A massless particle in a well behind a barrier: local-energy bounds for a nonlocal operator

In the continuum in three dimensions (ħ = c = 1), H = |p| + V(r), where |p| = √(−∇²) and V = 4(r² − 2)e^(−r²/2). Bound the lowest level E for ℓ = 0 and ℓ = 1. Gaps are relative to the binding energy.

Bounds are rounded outwards (lower ones down, upper ones up). Gaps come from the printed numbers.

Dividing out r^ℓ turns each sector into the radial problem in D = 3 + 2ℓ dimensions. The kernel of |p| is negative off the diagonal, so Barta's inequality survives: E ≥ inf L, with L = V + (|p|ψ)/ψ, for any positive ψ. Take ψ = z^h Q(z), with z = a²/(a² + r²), h = (D + 1)/2 and a polynomial Q. Since z^h is the Poisson kernel, |p| acts on it by a derivative in a, and further derivatives give |p|z^(h+j) = z^h Tⱼ(z)/a, with T₀ = 2hz − 1 and Tⱼ₊₁ = Tⱼ + [Tⱼ/2 − (1 − z)(hTⱼ + zTⱼ′)]/(h + j). For each number of terms, a is chosen anew and linear programs choose Q, which is rounded to integers, and interval arithmetic proves each infimum. The tables show L at a few radii, the Ritz upper bound from the same functions, and the gap between the two bounds.

For ℓ = 0, D = 3, and the recursion starts with T₀ = −1 + 4z, T₁ = −1/4 − 2z + 6z², T₂ = −1/8 − z/2 − 3z² + 8z³ and T₃ = −5/64 − z/4 − 3z²/4 − 4z³ + 10z⁴.
- a = 0.6 and Q = 1 give L = V + (−5 + 20z)/3 ≥ −3.92, tightest at r ≈ 0.49. This ψ has ⟨|p|⟩ = 5/2 and ⟨V⟩ ≈ −5.9471.
- a = 0.8 and Q = 1 + 6z give L = V + (−25 − 80z + 360z²)/(8Q) ≥ −3.76, tightest at r ≈ 0.44.
- a = 1 and Q = 4 − 21z + 62z² give L = V + (−13 + 54z − 624z² + 992z³)/(2Q) ≥ −3.597, tightest at r ≈ 0.50.
- a = 1 and Q = 8 − 40z + 81z² − 22z³ give L = V + (−205 + 2464z − 14928z² + 23552z³ − 7040z⁴)/(32Q) ≥ −3.569, tightest at r ≈ 0.37 and 1.0.
- a = 1.2 and Q = 84 − 657z + 2779z² − 5393z³ + 5988z⁴ − 1652z⁵ give L ≥ −3.55227, tightest at r ≈ 0.35 and 0.79.
terms | L(0.08) | L(0.25) | L(0.5) | L(1) | L(2.5) | lower | upper | gap | lower bound's time
1 | −3.07 | −3.50 | −3.91 | −2.33 | −0.56 | −3.92 | −3.447 | 13% | 8 ms
2 | −3.47 | −3.63 | −3.74 | −2.48 | −1.61 | −3.76 | −3.545 | 6.1% | 0.2 s
3 | −3.464 | −3.526 | −3.597 | −3.426 | −2.499 | −3.597 | −3.5514 | 1.3% | 0.2 s
4 | −3.554 | −3.564 | −3.562 | −3.568 | 0.039 | −3.569 | −3.5514 | 0.50% | 0.3 s
6 | −3.55213 | −3.55222 | −3.55215 | −3.54975 | −2.825 | −3.55227 | −3.551763 | 0.014% | 0.5 s
With up to eight terms Ritz reaches −3.551766, which leaves a gap of 0.014% of the binding energy, itself about 3.55.

For ℓ = 1, D = 5, and the recursion starts with T₀ = −1 + 6z, T₁ = −1/6 − 2z + 8z², T₂ = −1/16 − 3z/8 − 3z² + 10z³ and T₃ = −1/32 − 3z/20 − 3z²/5 − 4z³ + 12z⁴.
- a = 0.8 and Q = 1 give L = V + (−5 + 30z)/4 ≥ −2.06, tightest at r ≈ 0.44. This ψ has ⟨|p|⟩ = 25/8 and ⟨V⟩ ≈ −4.5778.
- a = 0.6 and Q = 5 − 3z give L = V + (−15 + 120z − 80z²)/(2Q) ≥ −1.91, tightest at r ≈ 0.60.
- a = 1 and Q = 1 − 4z + 17z² give L = V + (−67 + 366z − 3984z² + 8160z³)/(48Q) ≥ −1.77, tightest at r ≈ 0.63.
- a = 1 and Q = 13 − 73z + 169z² − 66z³ give L = V + (−1120 + 20463z − 126168z² + 234480z³ − 95040z⁴)/(120Q) ≥ −1.6822, tightest at r ≈ 0.54 and 1.1.
- a = 1.2 and Q = 291 − 2342z + 11504z² − 25775z³ + 34584z⁴ − 11489z⁵ give L ≥ −1.67375, tightest at r ≈ 0 and 0.57.
terms | L(0.1) | L(0.3) | L(0.6) | L(1.5) | L(3) | lower | upper | gap | lower bound's time
1 | −1.79 | −1.98 | −1.93 | 0.74 | −0.44 | −2.06 | −1.452 | 36% | 8 ms
2 | −1.67 | −1.57 | −1.91 | 0.33 | −0.76 | −1.91 | −1.623 | 17% | 0.3 s
3 | −1.369 | −1.546 | −1.766 | −1.094 | −1.369 | −1.77 | −1.6716 | 5.9% | 0.3 s
4 | −1.6781 | −1.6764 | −1.6811 | −1.101 | 0.185 | −1.6822 | −1.67306 | 0.55% | 0.3 s
6 | −1.67348 | −1.67288 | −1.67373 | −1.6576 | −1.427 | −1.67375 | −1.673274 | 0.029% | 0.5 s
With up to eight terms Ritz reaches −1.673275, which leaves a gap of 0.028% of the binding energy, itself about 1.67.

The step from ℓ = 0 to ℓ = 1 is between 1.87801 and 1.87900.